A sum of squares for a Heisenberg magnet on a graph of eight sites and 13 bonds

Site i has spin sᵢ and spin vector Sᵢ (ħ = 1). Enclose the lowest eigenvalue E₀ of
  H = 2S₁·S₂ + 2S₁·S₃ + S₂·S₄ + S₂·S₅ + 2S₃·S₄ + 2S₃·S₅ + 2S₃·S₆ + S₃·S₇ + 2S₄·S₅ + 2S₅·S₆ + 2S₅·S₈ + S₆·S₇ + 2S₇·S₈, with all spins 1/2

Bounds are rounded outwards (lower ones down, upper ones up). Percentages come from the rounded numbers as printed.

The aim is to write the energy as a constant plus squares A†A, whose means cannot be negative. Write [i j] for 4Sᵢ·Sⱼ. For spins ½, [i j]² = 3 − 2[i j] and [i j][j k] + [j k][i j] = 2[i k]. H is unchanged by the site permutation (1 8)(2 7)(3 5)(4 6). Average the ground state over the group that this generates, and write ≃ between operators that then have equal means. Let K = 4H ≃ 4[1 2] + 4[1 3] + 2[2 4] + 2[2 5] + 4[3 4] + 2[3 5] + 4[3 6], and take
  A₁ = 2[3 5] + 2[5 6] + 6[5 7] + [5 8]
    A₁² = 135 − 8[3 5] + 8[3 6] + 24[3 7] + 4[3 8] − 8[5 6] + 24[6 7] + 4[6 8] − 72[5 7] + 12[7 8] − 2[5 8] ≃ 135 − 8[3 5] + 8[3 6] + 24[2 5] + 4[1 5] − 8[3 4] + 24[2 4] + 4[1 4] − 72[2 3] + 12[1 2] − 2[1 3]
  A₂ = 9 + 2[5 8] + 3[7 8]
    A₂² = 120 + 28[5 8] + 36[7 8] + 12[5 7] ≃ 120 + 28[1 3] + 36[1 2] + 12[2 3]
  A₃ = [1 5] + [1 6]
    A₃² = 6 − 2[1 5] + 2[5 6] − 2[1 6] ≃ 6 − 2[1 5] + 2[3 4] − 2[1 6]
  A₄ = 9 + 2[3 6] + 2[5 6] + 2[6 7]
    A₄² = 117 + 28[3 6] + 28[5 6] + 28[6 7] + 8[3 5] + 8[3 7] + 8[5 7] ≃ 117 + 28[3 6] + 28[3 4] + 28[2 4] + 8[3 5] + 8[2 5] + 8[2 3]
  A₅ = 8 + [1 3] + 2[3 4] + 2[3 5] + 2[3 6] + [3 7]
    A₅² = 106 + 14[1 3] + 24[3 4] + 24[3 5] + 24[3 6] + 14[3 7] + 4[1 4] + 4[1 5] + 4[1 6] + 2[1 7] + 8[4 5] + 8[4 6] + 4[4 7] + 8[5 6] + 4[5 7] + 4[6 7] ≃ 106 + 14[1 3] + 32[3 4] + 24[3 5] + 32[3 6] + 14[2 5] + 4[1 4] + 4[1 5] + 4[1 6] + 2[1 7] + 8[4 6] + 4[2 6] + 4[2 3] + 4[2 4]
Let W = A₁² + 5A₂² + 8A₃² + 2A₄² + 4A₅², and compare it with the energy term by term:
operator | coefficient in W | in 48K
[1 2] | 12 + 5·36 = 192 | 192
[1 3] | −2 + 5·28 + 4·14 = 194 | 192
[2 4] | 24 + 2·28 + 4·4 = 96 | 96
[2 5] | 24 + 2·8 + 4·14 = 96 | 96
[3 4] | −8 + 8·2 + 2·28 + 4·32 = 192 | 192
[3 5] | −8 + 2·8 + 4·24 = 104 | 96
[3 6] | 8 + 2·28 + 4·32 = 192 | 192
[1 5] | 4 + 8·(−2) + 4·4 = 4 | 0
[1 4] | 4 + 4·4 = 20 | 0
[2 3] | −72 + 5·12 + 2·8 + 4·4 = 20 | 0
[1 6] | 8·(−2) + 4·4 = 0 | 0
[1 7] | 4·2 = 8 | 0
[4 6] | 4·8 = 32 | 0
[2 6] | 4·4 = 16 | 0
1 | 135 + 5·120 + 8·6 + 2·117 + 4·106 = 1441 | 0
So 48K ≃ W − 1441 − 2[1 3] − 8[3 5] − 4[1 5] − 20[1 4] − 20[2 3] − 8[1 7] − 32[4 6] − 16[2 6]. As ⟨W⟩ ≥ 0 and each bracket is −3 or 1, 4E₀ ≥ (−1441 − 2 − 8 − 4 − 20 − 20 − 8 − 32 − 16)/48 = −517/16 = −32.3125.

For an upper bound, take a − b + c − d, where a = (1,2)(3,4)(5,6)(7,8), b = (1,2)(3,4)(5,8)(6,7), c = (1,3)(2,4)(5,6)(7,8), d = (1,2)(3,6)(4,5)(7,8) are products of singlets (↑↓ − ↓↑)/√2. Between two of them, Sᵢ·Sⱼ is −3/4 or 3/4 times the overlap if their bonds link i to j in an odd or even number of steps, and otherwise 0. So
  ⟨a|H|a⟩ = (3/4)(−2 − 2 − 2 − 2) = −6
  ⟨a|b⟩ = −1/2, ⟨a|H|b⟩ = (−3/8)(−2 − 2 − 2 − 2 − 1 − 2) = 33/8
  ⟨a|c⟩ = 1/2, ⟨a|H|c⟩ = (3/8)(−2 − 2 − 1 − 2 − 2 − 2) = −33/8
  ⟨a|d⟩ = −1/2, ⟨a|H|d⟩ = (−3/8)(−2 − 2 + 2 − 2 − 2 − 2 − 2) = 15/4
  ⟨b|H|b⟩ = (3/4)(−2 − 2 − 2 − 1) = −21/4
  ⟨b|c⟩ = −1/4, ⟨b|H|c⟩ = (−3/16)(−2 − 2 − 1 − 2 − 2 − 2 − 1 − 2) = 21/8
  ⟨b|d⟩ = 1/4, ⟨b|H|d⟩ = (3/16)(−2 − 2 + 2 − 2 + 1 − 2 − 2 − 2 − 1 − 2) = −9/4
  ⟨c|H|c⟩ = (3/4)(−2 − 1 − 2 − 2) = −21/4
  ⟨c|d⟩ = −1/4, ⟨c|H|d⟩ = (−3/16)(−2 − 2 − 1 + 1 − 2 + 2 − 2 − 2 − 2 − 2) = 9/4
  ⟨d|H|d⟩ = (3/4)(−2 − 2 − 2 − 2) = −6
and ⟨H⟩ = [−6 − 2·(33/8) + 2·(−33/8) − 2·(15/4) − 21/4 − 2·(21/8) + 2·(−9/4) − 21/4 − 2·(9/4) − 6]/[1 − 2·(−1/2) + 2·(1/2) − 2·(−1/2) + 1 − 2·(−1/4) + 2·(1/4) + 1 − 2·(−1/4) + 1] = −243/34 ≤ −7.1470.

Hence −8.0782 ≤ E₀ ≤ −7.1470, a gap of 13% of the trial energy's depth below the spectrum's mean (at 0). Numerically (uncertified) E₀ ≈ −7.3102, so the lower bound has 82% of the slack.